Ground-state bootstrap of a circuit of four Josephson junctions on three islands

Superconducting islands 1, 2 and 3 and the ground, 0, are joined by the junctions 1–0, 1–3 (area 2, flux phase π), 2–3 and 3–0. A junction of the default area, 1, has capacitance C and Josephson energy 3, in units of e²/2C. A further capacitance C joins each of 1–2 and 2–3. H = 4nᵀc⁻¹n + V, where c is the capacitance matrix in units of C, nⱼ = −i ∂/∂φⱼ counts Cooper pairs, with no cut-off, and
  V = −3 cos φ₁ − 3 cos φ₃ + 6 cos(φ₁ − φ₃) − 3 cos(φ₂ − φ₃).
Bound the ground energy E₀ on both sides.

Bounds, including derived ones, are rounded outwards (lower ones down, upper ones up). Gaps and growth factors come from the printed numbers.

Here c = [4, −1, −2; −1, 3, −2; −2, −2, 5], so the charging energy is (44n₁² + 72n₁n₂ + 64n₁n₃ + 64n₂² + 80n₂n₃ + 44n₃²)/19. The ground state is invariant under (φ₁, φ₂, φ₃) → (−φ₁, −φ₂, −φ₃). For an angle θ, write i[H, θ] = 2κm with [θ, m] = i, and V′ = i[m, V]. The stationarity of m sin tθ is the recursion 2κt⟨m cos tθ m⟩ = ⟨V′ sin tθ⟩ − ½κt³⟨cos tθ⟩. For instance, at t = 1:
  θ = φ₁: κ = 44/19, m = (11n₁ + 9n₂ + 8n₃)/11, V′ = (33 sin φ₁ + 24 sin φ₃ − 18 sin(φ₁ − φ₃) + 3 sin(φ₂ − φ₃))/11
    ⟨m cos θ m⟩ = (627 − 484⟨cos φ₁⟩ − 342⟨cos φ₃⟩ − 627⟨cos 2φ₁⟩ − 456⟨cos(φ₁ + φ₃)⟩ + 456⟨cos(φ₁ − φ₃)⟩ + 342⟨cos(2φ₁ − φ₃)⟩ − 57⟨cos(φ₁ + φ₂ − φ₃)⟩ + 57⟨cos(φ₁ − φ₂ + φ₃)⟩)/1936
  θ = φ₁ − φ₃: κ = 24/19, m = (3n₁ − n₂ − 3n₃)/6, V′ = 1.5 sin φ₁ − 1.5 sin φ₃ − 6 sin(φ₁ − φ₃) + sin(φ₂ − φ₃)
    ⟨m cos θ m⟩ = (−228 + 57⟨cos φ₁⟩ + 57⟨cos φ₃⟩ − 48⟨cos(φ₁ − φ₃)⟩ + 38⟨cos(φ₁ − φ₂)⟩ − 57⟨cos(2φ₁ − φ₃)⟩ − 57⟨cos(φ₁ − 2φ₃)⟩ + 228⟨cos(2φ₁ − 2φ₃)⟩ − 38⟨cos(φ₁ + φ₂ − 2φ₃)⟩)/192

For a real periodic F, H is the local energy ε = (H exp F)/exp F plus a positive form in the operators ∂ⱼ − ∂ⱼF. Take
  F = 0.5 cos φ₁ + 0.5 cos φ₃ − 1.3 cos(φ₁ − φ₃) + 0.8 cos(φ₂ − φ₃)
  ∂₁F = −0.5 sin φ₁ + 1.3 sin(φ₁ − φ₃)
  ∂₂F = −0.8 sin(φ₂ − φ₃)
  ∂₃F = −0.5 sin φ₃ − 1.3 sin(φ₁ − φ₃) + 0.8 sin(φ₂ − φ₃)
  ε = (−2012 − 1360 cos φ₁ − 80 cos φ₂ − 1360 cos φ₃ + 275 cos 2φ₁ + 400 cos(φ₁ + φ₃) + 3740 cos(φ₁ − φ₃) + 416 cos(φ₁ − φ₂) − 1730 cos(φ₂ − φ₃) + 275 cos 2φ₃ − 390 cos(2φ₁ − φ₃) + 80 cos(φ₁ + φ₂ − φ₃) − 390 cos(φ₁ − 2φ₃) − 80 cos(φ₁ − φ₂ + φ₃) + 80 cos(φ₂ − 2φ₃) + 1014 cos(2φ₁ − 2φ₃) − 416 cos(φ₁ + φ₂ − 2φ₃) + 448 cos(2φ₂ − 2φ₃))/950
A sum of squares proves ε ≥ −6.78, so E₀ ≥ −6.78.

At level L, an operator O combines products of up to L of V's exponentials, and of up to L − 1 with one nⱼ. Every state has ⟨O†O⟩ ≥ 0, and the ground state is stationary and has ⟨O†[H, O]⟩ ≥ 0 too. The least and greatest ⟨H⟩ that they allow bound E₀, by exactly checked semidefinite duals. The gap is from the lower bound to the best trial energy, relative to the zero-point energy, E₀ − min V ≈ 3.68.

L | operators | lower, from ⟨O†O⟩ alone | lower | upper | gap | seconds
1 | 12 | −6.62 | −6.39 | none | 0.088 | 0.06
2 | 62 | −6.095 | −6.0723 | −4.80 | 0.0018 | 5

Trial states give E₀ ≤ −2.80 (a product state) and E₀ ≤ −6.0656 (all |nⱼ| ≤ 9). The bootstrap's upper bound can't pass about −5.61, the ground energy with n shifted by (0, 0.5, 0), whose commutators are the same. With constraints left out at level 2:

restriction | lower | distance from the best trial energy grows by
no exponential multiplies an nⱼ | −6.134 | ×10
no product of two exponentials | −6.109 | ×6.5
no new operator uses φ₁ | −6.081 | ×2.3
no new operator uses φ₂ − φ₃ | −6.19 | ×19
no new operator uses φ₃ | −6.081 | ×2.3

The constraints bound other means too. The last two columns are uncertified.

mean of | certified at level 2, with ⟨H⟩ ≤ the trial energy | an optimum of ⟨O†O⟩ ≥ 0 at level 1 | product state
cos φ₁ | [0.072, 0.127] | 0.18 | 0.18
cos(φ₁ − φ₃) | [−0.7987, −0.7908] | −0.76 | −0.45
cos(φ₂ − φ₃) | [0.744, 0.760] | 0.76 | 0.40
cos φ₃ | [0.072, 0.127] | 0.18 | 0.32
n₁² | [0.678, 0.709] | 0.56 | 0.41
n₁n₂ | [−0.090, −0.075] | −0.067 | 0 within 10⁻⁴
n₃² | [0.960, 0.996] | 0.77 | 0.51

O = −0.8 sin φ₁ + 0.8 sin φ₃ − sin(φ₁ − φ₃) − 0.3 sin(φ₂ − φ₃) has zero mean, ⟨O[H, O]⟩ ≤ 3.008 and ⟨O²⟩ ≥ 1.939, so E₁ − E₀ ≤ 1.552 (diagonalization gives 1.410). With a flux phase of 0 on junction 1–3 instead, level 2 and a trial state put E₀ in [−9.2876, −9.2788], lower by at least 3.20. The harmonic approximation min V + ½Σω, with min V ≈ −9.75 and ω ≈ 2.45, 2.67, 3.99, gives −5.195, which is provably too high.